# Onsager's bound, improved by the squares of the random-phase approximation: 6 electrons in 6 orbitals of 1,2,4-triazole with its C1–H6 bond stretched to 2.55 Å

1,2,4-triazole (C₂H₃N₃, SMILES c1nc[nH]n1, with its heavy atoms numbered from the left), with its C1–H6 bond stretched from 1.07 to 2.55 Å. Bond lengths in Å: C1–N2 1.35; C1–N5 1.31. We keep 6 electrons in 6 localized RHF/6-31G* orbitals, and freeze the other 30. Filled in the mean field: 1 = σ(C1–N2), 2 = σ(C1–H6), 3 = π(C1–N5). Empty: 4 = σ*(C1–H6), 5 = π*(N2–C1–N5), 6 = σ*(C1–N2).

H = Σ h_pq E_pq + ½ Σ (pq|rs) (E_pq E_rs − δ_qr E_ps), where E_pq = a†_p↑ a_q↑ + a†_p↓ a_q↓. It is defined by these rounded integrals, in millihartree, with h_pq = h_qp and (pq|rs) = (qp|rs) = (rs|pq). Any others are zero.
h11 = −3077, h22 = −1972, h33 = −2163, h44 = −1876, h55 = −1982, h66 = −1853, h12 = −101, h14 = 45, h16 = −159, h24 = −467, h26 = −33, h35 = 216, h46 = −18
(11|11) = 797, (11|22) = 313, (11|33) = 352, (11|44) = 333, (11|55) = 443, (11|66) = 706, (22|22) = 433, (22|33) = 270, (22|44) = 440, (22|55) = 309, (22|66) = 325, (33|33) = 489, (33|44) = 279, (33|55) = 454, (33|66) = 365, (44|44) = 470, (44|55) = 321, (44|66) = 345, (55|55) = 481, (55|66) = 455, (66|66) = 686
(12|12) = 13, (13|13) = 11, (14|14) = 18, (15|15) = 19, (16|16) = 161, (23|23) = 9, (24|24) = 184, (25|25) = 20, (26|26) = 16, (34|34) = 8, (35|35) = 122, (36|36) = 10, (45|45) = 18, (46|46) = 22, (56|56) = 27
(11|12) = 8, (11|14) = −47, (11|16) = −36, (11|24) = 130, (11|26) = 39, (11|35) = −89, (11|46) = 27, (22|12) = 15, (22|14) = 25, (22|16) = 53, (22|24) = 24, (22|26) = −6, (22|35) = −58, (22|46) = −6, (33|12) = 6, (33|14) = −10, (33|16) = 53, (33|24) = 99, (33|26) = −8, (33|35) = 55, (33|46) = −22, (44|12) = 11, (44|14) = 23, (44|16) = 54, (44|24) = 5, (44|26) = −6, (44|35) = −59, (44|46) = −7, (55|12) = 15, (55|14) = −9, (55|16) = 50, (55|24) = 127, (55|26) = 4, (55|35) = −4, (55|46) = −11, (66|12) = 8, (66|14) = −39, (66|16) = −26, (66|24) = 141, (66|26) = 27, (66|35) = −87, (66|46) = 15
(12|14) = 10, (12|16) = 19, (12|24) = 24, (12|26) = 7, (12|35) = −11, (12|46) = 7, (13|15) = −12, (13|23) = 5, (13|25) = −8, (13|34) = 3, (13|36) = 9, (13|45) = −6, (13|56) = −15, (14|16) = 22, (14|24) = −4, (14|26) = 3, (14|35) = −3, (14|46) = 5, (15|23) = −7, (15|25) = 11, (15|34) = −4, (15|36) = −12, (15|45) = 9, (15|56) = 14, (16|24) = 39, (16|26) = −10, (16|35) = −27, (16|46) = −24, (23|25) = −12, (23|34) = 8, (23|36) = 3, (23|45) = −11, (23|56) = −6, (24|26) = 2, (24|35) = −39, (24|46) = −7, (25|34) = −10, (25|36) = −6, (25|45) = 18, (25|56) = 11, (26|35) = −6, (26|46) = 17, (34|36) = 1, (34|45) = −9, (34|56) = −3, (35|46) = −4, (36|45) = −4, (36|56) = −14, (45|56) = 8

Proved bounds are rounded outwards, the gaps between them come from the printed numbers, and a number after “at most” is rounded up. Means, estimates and other approximate numbers below are rounded one at a time, so a list of them can miss its exact total in the last digit, and one that shows as zero may just be small. The bounds and gains that are used to compare choices come from unrounded coefficients, so a proof with rounded ones can differ from them. Choices that are combined are tuned again together, so their gains do not simply add.

The aim is to bound the lowest energy E of 6 electrons from below, by writing H as nonnegative operators plus a one-electron operator. Write E12 for E_pq with p = 1 and q = 2, n1 = E11, T12 = E12 + E21 and |A|² = A†A.

## The repulsion as a sum of squares

Measure the densities from their mean-field values: δn1 = n1 − 2, δn2 = n2 − 2, δn3 = n3 − 2, δn4 = n4, δn5 = n5 and δn6 = n6. Let X_pq be δn_p for p = q and T_pq for p < q, and W = ½ Σ (pq|rs) X_pq X_rs, summed over p ≤ q and r ≤ s. Then H − W = Σ h_pq E_pq + J − S. Here J is the mean field's Hartree potential less its Hartree energy, and S = ½ Σ (pr|rq) E_pq is the self-interaction:
J = −7178 + 2924 n1 + 2032 n2 + 2222 n3 + 2104 n4 + 2412 n5 + 2792 n6 + 58 T12 − 64 T14 + 140 T16 + 506 T24 + 50 T26 − 184 T35 − 2 T46
S = 509.5 n1 + 337.5 n2 + 324.5 n3 + 360 n4 + 343.5 n5 + 461 n6 + 12.5 T12 − 6 T14 − 13.5 T16 + 41 T24 + 23.5 T26 + 2 T35 + 20.5 T46

Completing the square in each X in turn (a Cholesky factorization) writes W as a sum of squares of Hermitian operators, whose weights are all positive: δn1 399, δn2 155, δn3 139, δn4 11, δn5 15, δn6 19, T12 4.7, T13 5.5, T14 1.2, T15 3.0, T16 54, T23 3.2, T24 33, T25 1.9, T26 1.3, T34 0.24, T35 22, T36 0.64, T45 0.59, T46 0.67, T56 0.14. Dropping W, as Onsager did, leaves
H ≥ −7178 − 662.5 n1 − 277.5 n2 − 265.5 n3 − 132 n4 + 86.5 n5 + 478 n6 − 55.5 T12 − 13 T14 − 5.5 T16 − 2 T24 − 6.5 T26 + 30 T35 − 40.5 T46
A one-electron operator is least when the lowest eigenvectors of its matrix are filled with two electrons each. Its eigenvalues, rounded down, are −670.8, −269.8, −268.1, −134.4, 89 and 480.7, so E ≥ −7178 − 2·670.8 − 2·269.8 − 2·268.1 = −9595.4. Here and below, weights and slacks are shown rounded, but the weights' signs and the bounds on the eigenvalues were checked in exact arithmetic.

## A trial state

H is small enough to diagonalize numerically, so we use the ground state and its energy to choose a short trial state, allowing up to seven configurations and 26 determinants in all. For an upper bound, mix these configurations, where |2↑↓↑↓0⟩ means a†_1↑ a†_1↓ a†_2↑ a†_3↓ a†_4↑ a†_5↓ acting on the vacuum, and so on:
φ1 = |222000⟩
φ2 = |202200⟩
φ3 = |220020⟩
φ4 = |022002⟩
φ5 = |200220⟩
φ6 = |2↑↓↑↓0⟩ − |2↑↓↓↑0⟩ − |2↓↑↑↓0⟩ + |2↓↑↓↑0⟩
φ7 = |002202⟩
The determinant |222000⟩ has the energy −2·3077 − 2·1972 − 2·2163 + 797 + 433 + 489 + 4·313 + 4·352 + 4·270 − 2·13 − 2·11 − 2·9 = −9031. By the Slater–Condon rules, the lower triangle of ⟨φi|H + 9031|φj⟩ is
φ1: 0
φ2: 184, 337
φ3: 122, 0, 836
φ4: 161, 0, 0, 2433
φ5: 0, 122, 184, 0, 1187
φ6: 98, 34, 34, 0, 98, 1740
φ7: 0, 161, 0, 184, 0, 0, 2768
Take ψ = 100 φ1 − 43 φ2 − 14 φ3 − 7 φ4 + 6 φ5 − 4 φ6 + 3 φ7. Then ⟨ψ|H + 9031|ψ⟩ = −1358460 and ⟨ψ|ψ⟩ = 12203, so E ≤ −9031 − 1358460/12203 ≤ −9142.3.

## Where the slack is

Dropping W treats every X as if it could stay at zero. But in |222000⟩ a transition density T_ia, from an orbital i to an emptier orbital a, has ⟨T_ia²⟩ = n_i − n_a, so the loss should be near ½ Σ (n_i − n_a)(ia|ia) = 18 + 19 + 161 + 184 + 20 + 16 + 8 + 122 + 10 = 558. The bounds are in fact about 453.1 apart, of which ⟨W⟩ in ψ is 374.7, and 78.4 is the one-electron operator's mean in ψ above its minimum.

## Squares that nearly vanish on the ground state

The de-excitation E_ia gives zero on the mean-field state, so a square built around it wastes little. With a little T_ia added, w E_ia + c T_ia = (w + c) E_ia + c E_ai has the form of an annihilation operator of the random-phase approximation. For any C = Σ c_pq X_pq and w > 0,
|w E_ia + C|²/w = w E_ai E_ia + ½ (T_ia C + C T_ia) + C²/w + ½ [E_ai − E_ia, C].
The two middle terms come out of W. The commutator is a one-electron operator, by [E_pq, E_rs] = δ_qr E_ps − δ_ps E_rq. The first term has to be paid for by the gap between the two orbitals' levels, which are the coefficients of n_i and n_a in the bound on H above. The operator E_ai E_ia is at most 2, and vanishes if a is empty or i is full, so for any split w = u + v with u, v ≥ 0,
2u (2 − n_i) + 2v n_a − w E_ai E_ia ≥ 0.
Subtracting this from H raises level i by 2u and lowers level a by 2v. For an estimate take C = c T_ia alone. It uses up the term ½ K T_ia² of W, where K = (ia|ia), when c + c²/w = K/2, and its commutator c (n_a − n_i) then gains c for each electron that i has more than a. The levels meet when 2w + 2c reaches their gap Δ, which gives c = KΔ/(2K + 2Δ).

| excitation i → a | K | Δ | c | w | estimated gain |
| --- | --- | --- | --- | --- | --- |
| 1 → 4 | 18 | 530.5 | 8.7 | 257 | 17 |
| 1 → 5 | 19 | 749 | 9.3 | 365 | 19 |
| 1 → 6 | 161 | 1140.5 | 70.5 | 500 | 141 |
| 2 → 4 | 184 | 145.5 | 40.6 | 32 | 81 |
| 2 → 5 | 20 | 364 | 9.5 | 173 | 19 |
| 2 → 6 | 16 | 755.5 | 8 | 370 | 16 |
| 3 → 4 | 8 | 133.5 | 4 | 63 | 8 |
| 3 → 5 | 122 | 352 | 45.3 | 131 | 91 |
| 3 → 6 | 10 | 743.5 | 5 | 367 | 10 |

Excitations that share an orbital have to share its distance from the Fermi level, so begin with the best set that share none, leaving out any that gains under a tenth as much as the largest. That is 1 → 6, 2 → 4 and 3 → 5, for an estimated gain of 313. Once T_ia² is used up, W can stay positive only if its other terms with T_ia go too. So each further X_pq enters C with about (ia|pq)/(1 + 2c/w), less whatever any other squares already take of that coupling. Since all the levels have to fit around one Fermi level, we take w and its split into u and v from a numerical optimization of every coefficient, and then tune them to suit this rule for C.

For 1 → 6 take u = 100 and v = 200:
400 − 200 n1 + 400 n6 − 300 E61E16 ≥ 0
|300 E16 + C16|²/300 ≥ 0, with C16 = 65.7 T16 − 30.9 δn1 + 34.8 δn2 + 36.4 δn3 + 35.9 δn4 + 31.9 δn5 − 24.1 δn6 + 12.4 T12 + 15.4 T14 + 21.5 T24 − 7.2 T26 − 12.8 T35 − 16.7 T46
½ [E61 − E16, C16] = −65.7 n1 + 65.7 n6 + 3.6 T12 + 8.35 T14 − 3.4 T16 + 6.2 T26 + 7.7 T46

For 2 → 4 take u = 18 and v = 6:
72 − 36 n2 + 12 n4 − 24 E42E24 ≥ 0
|24 E24 + C24|²/24 ≥ 0, with C24 = 35.6 T24 + 30.8 δn1 + 2.8 δn2 + 25.9 δn3 − 2.1 δn4 + 31.1 δn5 + 33.5 δn6 + 5.3 T12 − 1.6 T14 + 1.7 T16 + 0.5 T26 − 3.1 T35 − 1.4 T46
½ [E42 − E24, C24] = −35.6 n2 + 35.6 n4 + 0.8 T12 + 2.65 T14 + 2.45 T24 + 0.7 T26 + 0.25 T46

For 3 → 5 take u = 11 and v = 96:
44 − 22 n3 + 192 n5 − 107 E53E35 ≥ 0
|107 E35 + C35|²/107 ≥ 0, with C35 = 42.8 T35 − 46.4 δn1 − 30.1 δn2 + 36 δn3 − 31.4 δn4 + 3.7 δn5 − 44.6 δn6 − 4.8 T12 − 1.2 T14 − 4.6 T16 − 13.8 T24 − 3.6 T26 − 3.2 T46
½ [E53 − E35, C35] = −42.8 n3 + 42.8 n5 + 16.15 T35

Subtract all these nonnegative operators from H. An exact Cholesky factorization confirms that what remains of W is still a sum of squares. Its terms in the T_ia² are roughly
8.1 T14² + 9.5 T15² + 0.094 T16² + 0.27 T24² + 10 T25² + 7.7 T26² + 4.0 T34² + 0.13 T35² + 5.0 T36²
Dropping it leaves
H ≥ −7694 − 396.8 n1 − 205.9 n2 − 200.7 n3 − 179.6 n4 − 148.3 n5 + 12.3 n6 − 59.9 T12 − 24 T14 − 2.1 T16 − 4.45 T24 − 13.4 T26 + 13.85 T35 − 48.45 T46
Its eigenvalues, rounded down, are −416.8, −204.2, −189.7, −188.2, −144.9 and 24.5, so E ≥ −7694 − 2·416.8 − 2·204.2 − 2·189.7 = −9315.4.

The lower bound is at most 173.1 below the upper bound. Evaluating each nonnegative part in ψ shows where that slack lies.

| part | slack |
| --- | --- |
| the bound on E61E16 | 2.9 |
| the square for 1 → 6 | 14.7 |
| the bound on E42E24 | 7.6 |
| the square for 2 → 4 | 8.8 |
| the bound on E53E35 | 4.9 |
| the square for 3 → 5 | 10.3 |
| what remains of W | 94.8 |
| the one-electron part | 29.1 |

## What to add next

- A square for another excitation takes its exchange integral out of W, but competes for the same gaps.
- The bound on E_ai E_ia is loose when both electrons have moved from i to a. Squares of pair operators can put that slack to use. A plain square leaves a loss of K − 2c = K²/(K + Δ), which is roughly twice the pair's true correlation energy, so they should win back about half of that.
- Any sum q of the δn is an integer, so q(q + 1) ≥ 0 and q(q − 1) ≥ 0. Subtracting a multiple of the first spends some of W to lower those orbitals' levels, and of the second to raise them, which can leave more room for u and v.
- A leftover term in T_ia lets the one-electron part mix i and a without paying any repulsion. Centring the squares on another density adds that density's potential, which can cancel the term.

With every coefficient optimized numerically, the inequalities used so far would give about −9312.7. The table has a selection of candidates. Of the other excitations, we try only the five with the largest estimated gains. The last column is how much each candidate would add to that, optimized in the same way (computed, not proved).

| candidate | evidence | gain |
| --- | --- | --- |
| a square for 1 → 4 | what remains of W's T14² term is 14 in ψ, and level 4 is now 217 above level 1 | 5.8 |
| a square for 1 → 5 | what remains of W's T15² term is 18 in ψ, and level 5 is now 249 above level 1 | 9.8 |
| a square for 2 → 5 | what remains of W's T25² term is 17 in ψ, and level 5 is now 58 above level 2 | 6.3 |
| a square for 2 → 6 | what remains of W's T26² term is 13 in ψ, and level 6 is now 218 above level 2 | 7.9 |
| a square for 3 → 6 | what remains of W's T36² term is 10 in ψ, and level 6 is now 213 above level 3 | 11.0 |
| pair squares for 1 → 6 | ½ K²/(K + Δ) ≈ 10.0 | 10.7 |
| pair squares for 2 → 4 | ½ K²/(K + Δ) ≈ 51.4 | 11.2 |
| pair squares for 3 → 5 | ½ K²/(K + Δ) ≈ 15.7 | 14.3 |
| an upward shift of levels 2 and 4 | now at −206 and −180 | 0.0 |
| a downward shift of levels 3 and 5 | now at −201 and −148 | 0.0 |
| new centres | T35 has the coefficient 14, and level 5 is now 52 above level 3 | 14.7 |

Go through the best candidates in order of gain, keeping each that still adds enough to those already kept, up to three now and two more in a second and last round. What counts as enough is set afresh in each round, from its best gain and the distance to the upper bound. Take new centres, pair squares for 3 → 5 and pair squares for 2 → 4, for a bound of about −9275.4.

After that the others would add: a square for 1 → 4, 10.8; a square for 1 → 5, 14.2; a square for 2 → 5, 9.8; a square for 2 → 6, 8.6; a square for 3 → 6, 6.5; pair squares for 1 → 6, 10.5; an upward shift of levels 2 and 4, 0.0; a downward shift of levels 3 and 5, 0.0.

Take a square for 1 → 5 as well, for a bound of about −9261.2.

## The improved proof

Start again from Onsager's form of H, with new weights and with operators D in place of the C. The weights are found as before, and the D follow the same rule as the C. With that rule and the rounding, the proof can fall short of the optimized bound.

With the pair operator P_p = a_p↓ a_p↑, the bound on E_ai E_ia still holds after subtracting 2u |P_i†|² + 2v |P_a|². Put in their place 2u |P_i† + t P_a†|² + 2v |P_a + t P_i|², which nearly vanish if −t is near the amplitude for moving the pair from i to a. Since 2 (P_a†P_i + P_i†P_a) = T_ia² − 2 E_ai E_ia + n_a − n_i, 2|P_i|² ≤ n_i and 2|P_a†|² ≤ 2 − n_a, that gives
2u (2 − n_i) + 2v n_a + ½ s (T_ia² + n_a − n_i) + u t² (2 − n_a) + v t² n_i − w E_ai E_ia ≥ 0,
where s = 2 (u + v) t and w = u + v + s. We round u t² and v t² up.

For 1 → 6 take u = 60 and v = 236:
240 − 120 n1 + 472 n6 − 296 E61E16 ≥ 0
|296 E16 + D16|²/296 ≥ 0, with D16 = 65.5 T16 − 32.1 δn1 + 34.2 δn2 + 36.1 δn3 + 35.4 δn4 + 31.1 δn5 − 25.3 δn6 + 12.2 T12 + 15.4 T14 + 20.5 T24 − 7.3 T26 − 11.9 T35 − 16.7 T46
½ [E61 − E16, D16] = −65.5 n1 + 65.5 n6 + 3.65 T12 + 8.35 T14 − 3.4 T16 + 6.1 T26 + 7.7 T46

For 2 → 4 take u = 12, v = 7 and s = 19, so that t ≈ 0.50:
54 − 31.7 n2 + 20.5 n4 + 9.5 T24² − 38 E42E24 ≥ 0
|38 E24 + D24|²/38 ≥ 0, with D24 = 39 T24 + 39.8 δn1 + 3.6 δn2 + 34 δn3 − 2.8 δn4 + 40.5 δn5 + 43.3 δn6 + 6.9 T12 − 2.1 T14 + 2.6 T16 + 0.7 T26 − 4.1 T35 − 1.8 T46
½ [E42 − E24, D24] = −39 n2 + 39 n4 + 1.05 T12 + 3.45 T14 + 3.2 T24 + 0.9 T26 + 0.35 T46

For 3 → 5 take u = 20, v = 106 and s = 41, so that t ≈ 0.16:
81.2 − 57.6 n3 + 231.9 n5 + 20.5 T35² − 167 E53E35 ≥ 0
|167 E35 + D35|²/167 ≥ 0, with D35 = 33 T35 − 59.5 δn1 − 39 δn2 + 46.7 δn3 − 40.7 δn4 + 5.1 δn5 − 57.1 δn6 − 6.1 T12 − 1.6 T14 − 6.7 T16 − 17.9 T24 − 4.6 T26 − 4.1 T46
½ [E53 − E35, D35] = −33 n3 + 33 n5 + 20.8 T35

For 1 → 5 take u = 39 and v = 0:
156 − 78 n1 − 39 E51E15 ≥ 0
|39 E15 + D15|²/39 ≥ 0, with D15 = 7.8 T15 − 8.5 T13 − 5 T23 + 7.8 T25 − 2.8 T34 − 8.5 T36 + 6.4 T45 + 10 T56
½ [E51 − E15, D15] = −7.8 n1 + 7.8 n5 − 3.9 T12 − 3.2 T14 − 5 T16 − 4.25 T35

To recentre, replace each X by X − x in the D and in what remains of W, and each E_ia in its square by E_ia − x_ia/2. These squares stay nonnegative, and the commutators don't change. The x are tuned numerically along with the weights, and x_ia tends to have the opposite sign to the leftover coefficient of T_ia:
−0.04 for δn1, −0.4 for δn2, −0.08 for δn3, 0.4 for δn4, 0.06 for δn5, 0.04 for δn6, 0.2 for T12, 0.2 for T14, −0.02 for T16, 0.04 for T24, 0.12 for T26, −0.02 for T35, 0.22 for T46
The old squares minus the new ones is linear in the X, and joins the one-electron part. It is Σ (pq|rs) x_pq (X_rs − ½ x_rs) + ½ Σ (w − 2s) x_ia (T_ia − ½ x_ia). That comes to
−20.9985 + 13.3 n1 + 7.24 n2 − 12.56 n3 + 14.26 n4 + 1.24 n5 + 13.54 n6 + 6.6 T12 + 6.3 T14 − 2.8 T16 + 2.6 T24 + 8.46 T26 − 13.67 T35 + 9.78 T46

Subtract all these nonnegative operators from H. An exact Cholesky factorization confirms that what remains of W is still a sum of squares. Its terms in the T_ia² are roughly
8.1 T14² + 0.14 T15² + 0.059 T16² + 0.14 T24² + 8.4 T25² + 7.7 T26² + 3.8 T34² + 0.058 T35² + 3.1 T36²
Dropping it leaves
H ≥ −7730.1985 − 377.9 n1 − 199.56 n2 − 187.46 n3 − 177.24 n4 − 184.96 n5 − 45.96 n6 − 49.7 T12 − 15.3 T14 + 0.1 T16 − 2.6 T24 − 5.04 T26 − 0.22 T35 − 38.77 T46
Its eigenvalues, rounded down, are −392, −187.5, −186.9, −186.7, −185 and −35.2, so E ≥ −7730.1985 − 2·392 − 2·187.5 − 2·186.9 = −9262.9985.

The lower bound is at most 120.7 below the upper bound. Evaluating each nonnegative part in ψ shows where that slack lies.

| part | slack |
| --- | --- |
| the bound on E61E16 | 2.8 |
| the square for 1 → 6 | 14.8 |
| the bound on E42E24 | 0.4 |
| the square for 2 → 4 | 3.6 |
| the bound on E53E35 | 1.5 |
| the square for 3 → 5 | 2.4 |
| the bound on E51E15 | 0.7 |
| the square for 1 → 5 | 10.0 |
| what remains of W | 71.1 |
| the one-electron part | 13.3 |
| rounding of the total and of the rows above | 0.1 |

## Result

So, rounding outwards, −9263.0 ≤ E ≤ −9142.3 is proved for this Hamiltonian. The window is 120.7 millihartree wide, against the 111.3 by which the upper bound lies below the mean-field determinant. Diagonalizing in floating point gives E ≈ −9149.0, which isn't part of the proof.